An acceptor in a cubic valence band under uniaxial strain

The Luttinger parameters are γ₁ = 1, γ₂ = 0.3 and γ₃ = 0.35. With spin-3/2 matrices J, in effective atomic units, H = 0.875p² − 0.3Σ_a p_a²J_a² − 0.35Σ_(a<b) p_ap_b(J_aJ_b + J_bJ_a) − 0.25J_z² − 1/r. Enclose E, the lowest level with F_z = L_z + J_z ≡ 1/2 mod 4 and even parity, in the 3D continuum.

Bounds, including intermediate ones, are rounded outwards (lower ones down, upper ones up), and each ε up to which W ≥ 0 is proved is rounded down. Gaps and percentages come from the printed numbers.

The bands' inverse masses are 0.4 and 1.6 along [001], and 0.3 and 1.7 along [111]. At p = 0 the states J_z = 3/2, 1/2, −1/2, −3/2 have energies −0.5625, −0.0625, −0.0625 and −0.5625, so the lowest edge is E₀ = −0.5625. The kinetic energy is ½p·Gp for a 12×12 matrix G, whose symmetric choice has eigenvalues −0.3223 (×4), 1.272 (×4), 1.45 (×2) and 2.65 (×2). The momenta commute, so 0.48iε_abc J_c + 0.07iε_abc J_c³ can be added to G_ab for free, which makes them 0.2920 (×4), 0.3043 (×4), 0.59875 (×2) and 4.20875 (×2).

The kinetic energy is at least 0.1455p², and the sector's lowest Coulomb level has n = 1, so E ≥ −1/(2·0.291·1²) − 0.5625 ≥ −2.2808. From above, the trial function e^(−λr) with nℓ, m, spin = 1s, 0, 1/2 has ⟨H⟩ = 0.5λ² − λ − 0.0625, and λ = 1 gives E ≤ −0.5625.

To prove E ≥ ε, show that H − ε has no negative eigenvalue. For a share t of the kinetic energy, write H − ε = [t(p² + λ²)/2 − 1/r] + W. The bracket is diagonal in the Sturmians, which are Coulomb functions with the common exponent λ and ⟨1/r⟩ = 1. Its entries are tλn − 1, with n = radial nodes + ℓ + 1, so only the first few are negative. W is a sum of squares ‖Xψ‖². Projecting each Xψ on a few Sturmians can only lower it, and leaves a finite matrix (Bazley–Fox).

Take t = 0.29, λ = 2.6 and ε = −1.5428, so that W = ½p·(G − 0.29)p + diag(0.0001, 0.5001, 0.5001, 0.0001). Drop the last term, which is positive. Let c₁ to c₈ be ψ's coefficients on (nℓ, m, spin) = (1s, 0, 1/2), (2s, 0, 1/2), (3s, 0, 1/2), (3d, 2, −3/2), (3d, 1, −1/2), (3d, 0, 1/2), (3d, −1, 3/2), (3d, −2, −3/2). The bracket is nonnegative on all others, and on these it gives
  −0.246c₁² + 0.508c₂² + 1.262c₃² + 1.262c₄² + 1.262c₅² + 1.262c₆² + 1.262c₇² + 1.262c₈².
Projected on n ≤ 2, the term in p·(G − t)p adds
  0.6923(c₁ − (√3/3)c₃ + 1.057c₄ − (20√6/71)c₆ + 1.138c₇ − (10√3/213)c₈)²
  + 1.783(c₄ − 0.8226c₅ + 0.6185c₆ − 0.4674c₇ + 0.03338c₈)²
  + 0.07336(c₅ − 1.853c₆ + 0.6331c₇ + 0.6673c₈)²
  + 0.04965(c₆ − 0.1491c₇ − 0.6220c₈)²
  + 0.03251(c₇ − 0.3677c₈)²
  + 0.007038(c₈)².
The sum has the diagonal 0.446, 0.508, 1.49, 3.82, 2.54, 2.58, 2.61, 1.33. Eliminating c₈ down to c₁ gives the pivots 1.33, 2.61, 2.06, 2.09, 2.89, 1.36, 0.508, 0.017. With no negative pivots, E ≥ −1.5428.

Now every square is projected on n ≤ N + 1 and ℓ ≤ max ℓ + 1. The upper bound is Rayleigh–Ritz's on n ≤ N, with its own λ, and both are checked in interval arithmetic.
N | max ℓ | functions | λ | t | lower | upper | gap/binding | seconds, given λ
1 | 0 | 1 | 2.2 | 0.28 | −1.28 | −0.56 | 1.6 | 0.04
2 | 1 | 2 | 2 | 0.29 | −1.17 | −0.56 | 1.3 | 0.05
3 | 2 | 8 | 2 | 0.26 | −1.099 | −0.984 | 0.25 | 0.04
5 | 4 | 29 | 2 | 0.24 | −1.050 | −1.0146 | 0.077 | 0.06
7 | 5 | 59 | 2 | 0.23 | −1.034 | −1.0184 | 0.034 | 0.06
10 | 6 | 156 | 2 | 0.23 | −1.0255 | −1.0199 | 0.012 | 0.1
14 | 7 | 268 | 2 | 0.22 | −1.0227 | −1.02033 | 0.0052 | 0.3
20 | 8 | 640 | 2 | 0.22 | −1.02124 | −1.02042 | 0.0018 | 2
The binding energy obeys 0.45792 ≤ E₀ − E ≤ 0.45874, and relative gaps use its lower end. The earlier lower bounds fall short of the best upper one by 275% (G's least eigenvalue) and 114% (the worked projection).

Keeping only the lowest angular momenta, at N = 14 and the same λ, with t searched afresh:
max ℓ | its weight in ψ at N = 20 (uncertified) | lower | upper
0 | 0.7011 | −1.103 | −0.56
2 | 0.2958 | −1.0265 | −1.0147
4 | 0.0030 | −1.0226 | −1.0198

At N = 14 and λ = 2, a small t leaves more Sturmians with tλn < 1, and a large t makes W ≥ 0 fail sooner:
t | 1/(tλ) | W ≥ 0 is proved up to ε = | lower
0.02 | 25.0 | −0.6025 | none found
0.06 | 8.33 | −0.6825 | −1.056
0.1 | 5.00 | −0.7625 | −1.0290
0.22 | 2.27 | −1.0025 | −1.0227
0.25 | 2.00 | −1.0625 | −1.0626

The best Ritz function's moments (uncertified), with the first trial's in brackets, are ⟨1/r⟩ ≈ 1.64 (1.00), ⟨r⟩ ≈ 1.03 (1.50), ⟨p²⟩ ≈ 4.44 (1.00), ⟨J_z⟩ ≈ 0.443 (0.500) and ⟨J_z²⟩ ≈ 0.798 (0.250).

Other levels, bounded the same way:
sector | level | lower | upper | level − E ≥ | ≤
F_z ≡ 3/2 mod 4, even | 1 | −1.34598 | −1.34536 | −0.32556 | −0.32412
F_z ≡ 3/2 mod 4, odd | 1 | −0.80781 | −0.80780 | 0.21261 | 0.21344
F_z ≡ 1/2 mod 4, odd | 1 | −0.73136 | −0.73135 | 0.28906 | 0.28989

Varying the coefficient of J_z²:
coefficient of J_z² | E₀ | binding at least | at most
0 | 0 | 0.85027 | 0.85084
−0.125 | −9/32 | 0.64756 | 0.64846
−0.25 | −0.5625 | 0.45792 | 0.45874
−0.5 | −1.125 | 0.1478 | 0.1529
−1 | −2.25 | 0.06953 | 0.06967